Sharing the kinetic energy among the terms of the potential 10√r + r^(3/2)

In the continuum in three dimensions, H = −∇² + V(r) (ħ = 1, mass ½), with V(r) = 10√r + r^(3/2). Bound the lowest level E for ℓ = 0, ℓ = 2 and ℓ = 4 by splitting H into two one-term problems. Errors, in brackets, are relative to the kinetic energy.

Bounds are rounded outwards (lower ones down, upper ones up), and the scaled levels ε are rounded down. Errors come from the printed numbers.

Give each term a share x of T = −∇². The lowest level of a sum is at least the sum of the lowest levels, which by scaling are 10^(4/5) x^(1/5) ε for 10√r and x^(3/7) ε for r^(3/2). Each ε is the level for coefficients of unit size. It depends on λ, where the centrifugal term is (λ² − ¼)/r². Validated node counts bound ε from below. The best shares make ⟨T⟩ equal in the pieces' own ground states. Next, λ²/r² can have its own shares y, so that a piece's kinetic part is proportional to x(−d²/dr² − 1/(4r²)) + yλ²/r², and its own λ is λ√(y/x). The best y make the pieces agree on ⟨1/r²⟩ too. Moments are uncertified, as is a piece's slack, which is its energy in the true state minus its lowest level. Errors are measured from the middle of the true level's interval.

For ℓ = 0, λ = 0.5, and the true level has 12.42896 < E < 12.42897, ⟨T⟩ ≈ 2.81 and ⟨1/r²⟩ ≈ 4.18. With ε = 1.83339 and 2.70809, equal shares give 10.070 + 2.012, or E ≥ 12.08 (12%), and ⟨T⟩ ≈ 4.03 and 1.72. Shares 0.786 and 0.214 give 11.02400 + 1.39861, or E ≥ 12.4226 (0.23%), with ⟨T⟩ ≈ 2.81 and 2.80, and ⟨1/r²⟩ ≈ 4.27 and 3.87. With both kinds of share:
term | x | y | own λ | ε | level | ⟨1/r²⟩ | share of slack
10√r | 0.77 | 0.817 | 0.51503 | 1.84175 | 11.02881 | 4.18 | 26%
r^(3/2) | 0.23 | 0.183 | 0.44600 | 2.62123 | 1.39624 | 4.19 | 74%
This sums to E ≥ 12.4250 (0.14%), so y removes 38% of the error. The radial function exp(−½(r/b)²) has ⟨H⟩ ≈ 1.5/b² + 10.3705√b + 1.27846b^(3/2). At b = 0.73 that is 2.8148 + 8.8606 + 0.7974, so E ≤ 12.473 (1.6%). The radial function exp(−½(r/b)^1.7) has ⟨H⟩ ≈ 1.10988/b² + 11.12546√b + 1.60633b^(3/2). At b = 0.629 that is 2.80527 + 8.82355 + 0.80133, so E ≤ 12.4302 (0.044%).

For ℓ = 2, λ = 2.5, and the true level has 19.031441 < E < 19.031442, ⟨T⟩ ≈ 4.62 and ⟨1/r²⟩ ≈ 0.552. With ε = 2.65756 and 5.70515, equal shares give 14.597 + 4.239, or E ≥ 18.83 (4.4%), and ⟨T⟩ ≈ 5.84 and 3.63. Shares 0.671 and 0.329 give 15.48202 + 3.54284, or E ≥ 19.0248 (0.14%), with ⟨T⟩ ≈ 4.61 and 4.62, and ⟨1/r²⟩ ≈ 0.559 and 0.537. With both kinds of share:
term | x | y | own λ | ε | level | ⟨1/r²⟩
10√r | 0.62 | 0.689 | 2.6354 | 2.70066 | 15.48632 | 0.552
r^(3/2) | 0.38 | 0.311 | 2.2617 | 5.36469 | 3.54366 | 0.552
This sums to E ≥ 19.0299 (0.033%), so y removes 77% of the error. The radial function r² exp(−½(r/b)^1.7) has ⟨H⟩ ≈ 2.278061/b² + 14.779909√b + 3.443791b^(3/2). At b = 0.702 that is 4.622651 + 12.383412 + 2.025548, so E ≤ 19.03162 (0.0039%).

For ℓ = 4, λ = 4.5, and the true level has 24.0123611 < E < 24.0123612, ⟨T⟩ ≈ 6.11 and ⟨1/r²⟩ ≈ 0.254. With ε = 3.21233 and 8.45069, equal shares give 17.6447 + 6.2788, or E ≥ 23.923 (1.5%), and ⟨T⟩ ≈ 7.06 and 5.38. Shares 0.599 and 0.401 give 18.29387 + 5.71230, or E ≥ 24.0061 (0.10%), with ⟨T⟩ ≈ 6.11 and 6.11, and ⟨1/r²⟩ ≈ 0.256 and 0.249. With both kinds of share:
term | x | y | own λ | ε | level | ⟨1/r²⟩
10√r | 0.53 | 0.612 | 4.8356 | 3.29225 | 18.295656 | 0.254
r^(3/2) | 0.47 | 0.388 | 4.0886 | 7.89978 | 5.715912 | 0.254
This sums to E ≥ 24.01156 (0.013%), so y removes 87% of the error. The radial function r⁴ exp(−½(r/b)^1.7) has ⟨H⟩ ≈ 3.3256811/b² + 17.0403177√b + 5.1537673b^(3/2). At b = 0.738 that is 6.1061558 + 14.6388132 + 3.2674530, so E ≤ 24.012422 (0.0010%).